Building the Kantorovich potential of three electrons on 6 sites of a honeycomb lattice

A finite lattice model has three electrons, at most one per site. Along two unit vectors at 60°, the sites are A (2,0), B (2,1), C (3,1), D (0,2), E (1,2), F (3,2):

    A
     B C
  D E   F

The Coulomb pair energy 60/r is rounded to w = 60, 35, 30, 23, 20 at squared distances r² = 1, 3, 4, 7, 9. The mean occupations are ρ = A 0.35, B 0.45, C 0.65, D 0.25, E 0.4, F 0.9. A plan is a mixture of configurations (lists of occupied sites) with these means, and V is the least mean repulsion of any plan. No quantum state with these occupations has less.

The pair energies are
   B  C  D  E  F
A 60 35 30 35 23
B    60 35 60 35
C       23 35 60
D          60 20
E             30

Given any potential u on the sites, call a configuration's repulsion minus its sum of u its net energy. If c is the lowest of the 20 net energies, averaging gives V ≥ c + Σ u_i ρ_i. Start from the Hartree potential Σ_{j≠i} w_ij ρ_j, rounded: u = A 92, B 124, C 113, D 83, E 104, F 80. The lowest is ACE, with c = 105 − 92 − 113 − 104 = −204, so V ≥ −204 + 295.8 = 91.8.

If every lowest configuration has at most k electrons in a set S, but ρ(S) > k, raising u on S by δ gains δ(ρ(S) − k), until a fuller configuration ties. Each step scans many sets for an S with a large gain. It lists the configurations that are lowest, then one that ties with them soonest and its present net energy.
1. S = CF has ρ = 1.55 but gets 1 from ACE. CDF has 2 there, at 103 − 113 − 83 − 80 = −173, so δ = 31. Now u = (92, 124, 144, 83, 104, 111), c = −235, V ≥ 108.85.
2. S = ABF has ρ = 1.7 but gets 1 from ACE, CDF. ACF has 2 there, at 118 − 92 − 144 − 111 = −229, so δ = 6. Now u = (98, 130, 144, 83, 104, 117), c = −241, V ≥ 113.05.
3. S = ABEF has ρ = 2.1 but gets at most 2 from ACE, ACF, CDF. AEF has 3 there, at 88 − 98 − 104 − 117 = −231, so δ = 10. Now u = (108, 140, 144, 83, 114, 127), c = −261, V ≥ 114.05.
4. S = BCDEF has ρ = 2.65 but gets 2 from ACE, ACF, AEF. BDF has 3 there, at 90 − 140 − 83 − 127 = −260, so δ = 1. Now u = (108, 141, 145, 84, 115, 128), c = −263, V ≥ 114.7.
5. S = BC has ρ = 1.1 but gets at most 1 from ACE, ACF, AEF, BDF, CEF. BCF has 2 there, at 155 − 141 − 145 − 128 = −259, so δ = 4. Now u = (108, 145, 149, 84, 115, 128), c = −267, V ≥ 115.1.
6. S = ABEF has ρ = 2.1 but gets 2 from ACE, ACF, BCF, BDF, CEF. ABF has 3 there, at 118 − 108 − 145 − 128 = −263, so δ = 4. Now u = (112, 149, 149, 84, 119, 132), c = −275, V ≥ 115.5.

The lowest configurations can now be mixed into ρ, and such a plan attains the bound:
probability | configuration | repulsion | sum of u
0.3 | CEF | 35 + 60 + 30 = 125 | 400
0.25 | BDF | 35 + 35 + 20 = 90 | 365
0.15 | ACF | 35 + 23 + 60 = 118 | 393
0.1 | ABF | 60 + 23 + 35 = 118 | 393
0.1 | ACE | 35 + 35 + 35 = 105 | 380
0.1 | BCF | 60 + 35 + 60 = 155 | 430
Hence V = 0.3·125 + 0.25·90 + 0.15·118 + 0.1·118 + 0.1·105 + 0.1·155 = 115.5, which is 32.38 below the mean field, Σ_{i<j} w_ij ρ_i ρ_j ≈ 147.88. Relative to that 32.38, the gap was 73% initially, 21% after step 1, 4.5% after step 3 and 1.2% after step 5.

A state with this density exceeds V by its mean net energy above c. The next configurations are BCD (11 above), BCE (13 above), CDF (13 above), ACD (18 above), ABC (20 above) and ADF (20 above). So any state with this density, quantum or classical, whose repulsion is at most 116.6 has at least 90% of its probability on the eight lowest ones.